Bazley's bounds for two electrons on a 4-sphere, with screened Coulomb repulsion

Two electrons on the surface of a 4-sphere in ℝ⁵ have H = −½(∇₁² + ∇₂²) + V, with V = 30/(0.25r + r³) along the chord r, for unit radius. E is the lowest level of symmetry ¹Fᵉ, whose states are functions of r times (ζ₁z₂ − ζ₂z₁)(ζ₁² − ζ₂²), with ζ = x + iy.

Bounds are rounded outwards (lower ones down, upper ones up). Gaps come from the printed numbers.

Write the state as f(r) times the free state with orbital momenta 1 and 3. On f, H = 11 + K + V, and means ⟨…⟩ have the weight r⁷(4 − r²)³ on [0, 2]. Here Krᵏ = ¼k(k + 14) rᵏ − k(k + 6) rᵏ⁻², so Kr² = −16 + 8r² and Kr⁴ = −40r² + 18r⁴. ⟨Krᵏ⟩ = 0 and ⟨r⟩ = 1792/1287 give ⟨r²⟩ = 2, ⟨r³⟩ = 7168/2431, ⟨r⁴⟩ = 40/9, ⟨r⁵⟩ = 28672/4199, ⟨r⁶⟩ = 32/3, ⟨r⁷⟩ = 16384/969, ⟨r⁸⟩ = 896/33, ⟨r⁹⟩ = 327680/7429 and ⟨r¹¹⟩ = 262144/2185.

K has eigenfunctions f₀ = 1, f₁ = 1 − (1/2)r² and f₂ = 1 − (9/8)r² + (9/32)r⁴, at 0, 8 and 18, and ⟨f₁²⟩ = ⟨1 − r² + (1/4)r⁴⟩ = 1 − 2 + 10/9 = 1/9 and ⟨f₂²⟩ = ⟨1 − (9/4)r² + (117/64)r⁴ − (81/128)r⁶ + (81/1024)r⁸⟩ = 1 − 9/2 + 65/8 − 27/4 + 189/88 = 1/44. If P projects on the first n, Schwarz's inequality gives Bazley's V ≥ P(PV⁻¹P)⁻¹P. K plus this smaller operator is an n × n matrix with all other levels untouched, so its levels are lower bounds. V⁻¹ = (0.25r + r³)/30 needs
⟨f₀|0.25r + r³|f₀⟩ = ⟨(1/4)r + r³⟩ = 448/1287 + 7168/2431 = 72128/21879
⟨f₀|0.25r + r³|f₁⟩ = ⟨(1/4)r + (7/8)r³ − (1/2)r⁵⟩ = 448/1287 + 6272/2431 − 14336/4199 = −18368/37791
⟨f₁|0.25r + r³|f₁⟩ = ⟨(1/4)r + (3/4)r³ − (15/16)r⁵ + (1/4)r⁷⟩ = 448/1287 + 5376/2431 − 26880/4199 + 4096/969 = 160064/415701
⟨f₀|0.25r + r³|f₂⟩ = ⟨(1/4)r + (23/32)r³ − (135/128)r⁵ + (9/32)r⁷⟩ = 448/1287 + 5152/2431 − 30240/4199 + 1536/323 = 8768/415701
⟨f₁|0.25r + r³|f₂⟩ = ⟨(1/4)r + (19/32)r³ − (181/128)r⁵ + (207/256)r⁷ − (9/64)r⁹⟩ = 448/1287 + 4256/2431 − 40544/4199 + 4416/323 − 46080/7429 = −838592/9561123
⟨f₂|0.25r + r³|f₂⟩ = ⟨(1/4)r + (7/16)r³ − (459/256)r⁵ + (855/512)r⁷ − (2511/4096)r⁹ + (81/1024)r¹¹⟩ = 3856064/47805615.
Normalized, V⁻¹ ≈ [[0.1099, −0.04860, 0.004664], [−0.04860, 0.1155, −0.05818], [0.004664, −0.05818, 0.1183]], which is inverted before rounding.
n = 1 gives the level 30/(72128/21879) ≈ 9.100, but f₁ stays at 8, so only E − 11 ≥ 8.
For n = 2, inverting and adding K gives [[11.1809, 4.7045], [4.7045, 18.6365]], with lowest eigenvalue 14.9087 − √(3.7278² + 4.7045²) ≈ 8.906 < 18, so E − 11 ≥ 8.906.
For n = 3, inverting and adding K gives [[11.7611, 6.2675, 2.6186], [6.2675, 22.8472, 7.0545], [2.6186, 7.0545, 29.8189]], with lowest eigenvalue 8.922 < 30, so E − 11 ≥ 8.922.

Rayleigh–Ritz in the same functions gives upper bounds. Here are the bounds on E − 11, with gaps relative to V's shift of this level, about 8.92.
n | lower | upper | gap
1 | 8.000 | 12.065 | 46%
2 | 8.906 | 8.959 | 0.59%
4 | 8.92411 | 8.92462 | 0.0057%
8 | 8.92440501 | 8.92440513 | 1.3×10⁻⁶%
16 | 8.92440510504 | 8.92440510506 | 2.2×10⁻¹⁰%
Even functions miss the cusp f′(0)/f(0) = 120/7. Altogether 19.92440510504 ≤ E ≤ 19.92440510506.